The low levels of Li₂H₁₂¹⁷⁺ as a bicapped hexagonal antiprism

Nuclei 1–6 (charge 1) are at height z = 0.24, 0.6 from the z axis, at azimuths 0°, 60°, …, 300°; nuclei 7–12 (charge 1) are at height z = −0.24, 0.6 from the z axis, at azimuths 30°, 90°, …, 330°; nucleus 13 (charge 3) is at (0,0,0.6); nucleus 14 (charge 3) is at (0,0,−0.6). They are held fixed. An electron in ℝ³, at distances r₁, …, r₁₄ from them, has H = −½Δ − 1/r₁ − … − 1/r₁₂ − 3/r₁₃ − 3/r₁₄ in atomic units. Which levels lie below −12.5, and in what order?

Bounds are rounded outwards (lower ones down, upper ones up). Gaps come from the printed bounds.

The point group D₆d makes the sites within {1–12} and {13,14} equivalent. Its 9 symmetry sectors are named here by a function that belongs to each, about the centroid, (s) being the invariant one and φ the azimuth; (x,y), (xy), (xz), (xyz) and (cos 3φ) are 2-fold. The second level of (s) is called 2(s). One s orbital on each of the 14 sites spans 2×(s), (x,y), 2×(z), (xy), (xz), (xyz) and (cos 3φ), and the 42 p orbitals span 3×(s), 4×(x,y), 3×(z), 3×(xy), 4×(xz), 3×(xyz), 3×(cos 3φ), (sin 6φ) and (z sin 6φ).

The table gives the distances Rᵢⱼ and, from their unrounded values, the potential of the other charges Zⱼ and ⟨H⟩ (rounded up) in each nucleus's own 1s orbital.
site | to 1–12 | to 13,14 | Σ Zⱼ/Rᵢⱼ | 1s energy
1 | 0.572 (×2), 0.6 (×2), 0.975 (×2), 1.04 (×2), 1.2, 1.25 (×2) | 0.6997, 1.03 | 20.4 | −13.4
13 | 0.6997 (×6), 1.03 (×6) | 1.2 | 16.9 | −20.9

By Birman–Schwinger, the levels below −(5)²/2 are as many as the eigenvalues above 5 of Σ ZᵢPᵢₙ/n, where Zᵢ is site i's charge and Pᵢₙ projects on its shell n of Sturmians (hydrogen orbitals with exponent 5) in the inner product of −½Δ + 12.5. Past shell N, replacing 1/n by 0 can only lower that count, and by 1/(N+1) only raise it. The larger count is finite once 18/(N+1) < 5, from N = 3 on. Interval arithmetic gives these numbers of levels in each sector, and of states in all:
N | (s) | (x,y) | (z) | (xy) | (xz) | others | states | time
2 | ≥1 | ≥0 | ≥0 | ≥0 | ≥0 | ≥0 | ≥1 | 7 ms
3 | 1–5 | 0–3 | 1–4 | 0–1 | 0–2 | 0–2 | 2–25 | 20 ms
4 | 1–3 | 1 | 1–2 | 0–1 | 0–1 | 0 | 4–11 | 30 ms
6 | 3 | 1 | 1 | 1 | 1 | 0 | 10 | 70 ms
So exactly 10 states, not counting spin, lie below −12.5.

Moving the exponent from 5 until a count changes encloses each level E.
level | N=4 (70 ms) | N=8 (0.3 s) | N=13 (2.3 s) | functions | last gap/(−E)
1(s) | [−24.3, −22.6] | [−23.919, −23.838] | [−23.896, −23.874] | 575 | 0.09%
2(s) | [−17.7, −11.0] | [−16.10, −15.74] | [−15.991, −15.910] | 575 | 0.5%
3(s) | [−14.0, −10.7] | [−13.715, −13.683] | [−13.7098, −13.7066] | 575 | 0.02%
1(x,y) | [−18.7, −16.3] | [−18.512, −18.484] | [−18.5049, −18.4983] | 957 | 0.04%
1(z) | [−21.7, −17.5] | [−20.76, −20.51] | [−20.681, −20.621] | 575 | 0.3%
1(xy) | [−14.2, −9.8] | [−13.727, −13.679] | [−13.7171, −13.7099] | 951 | 0.05%
1(xz) | [−14.4, −9.8] | [−13.853, −13.806] | [−13.8430, −13.8357] | 957 | 0.05%
Of 18 pairs of levels in different sectors, these columns order 10, 17 and 18. N = 13 proves 1(s) < 1(z) < 1(x,y) < 2(s) < 1(xz) < 1(xy) < 3(s).

The first excitation, to 1(z), costs between 3.19 and 3.28.

With all lengths times 2, N = 13 gives 1(s) in [−13.51, −13.37], 1(z) in [−13.19, −12.97], 1(x,y) in [−11.0636, −11.0551], 2(s) in [−11.50, −11.33], 1(xz) in [−9.455, −9.442], 1(xy) in [−9.365, −9.352] and 3(s) in [−9.1253, −9.1160]. So on the way 1(x,y) crosses 2(s).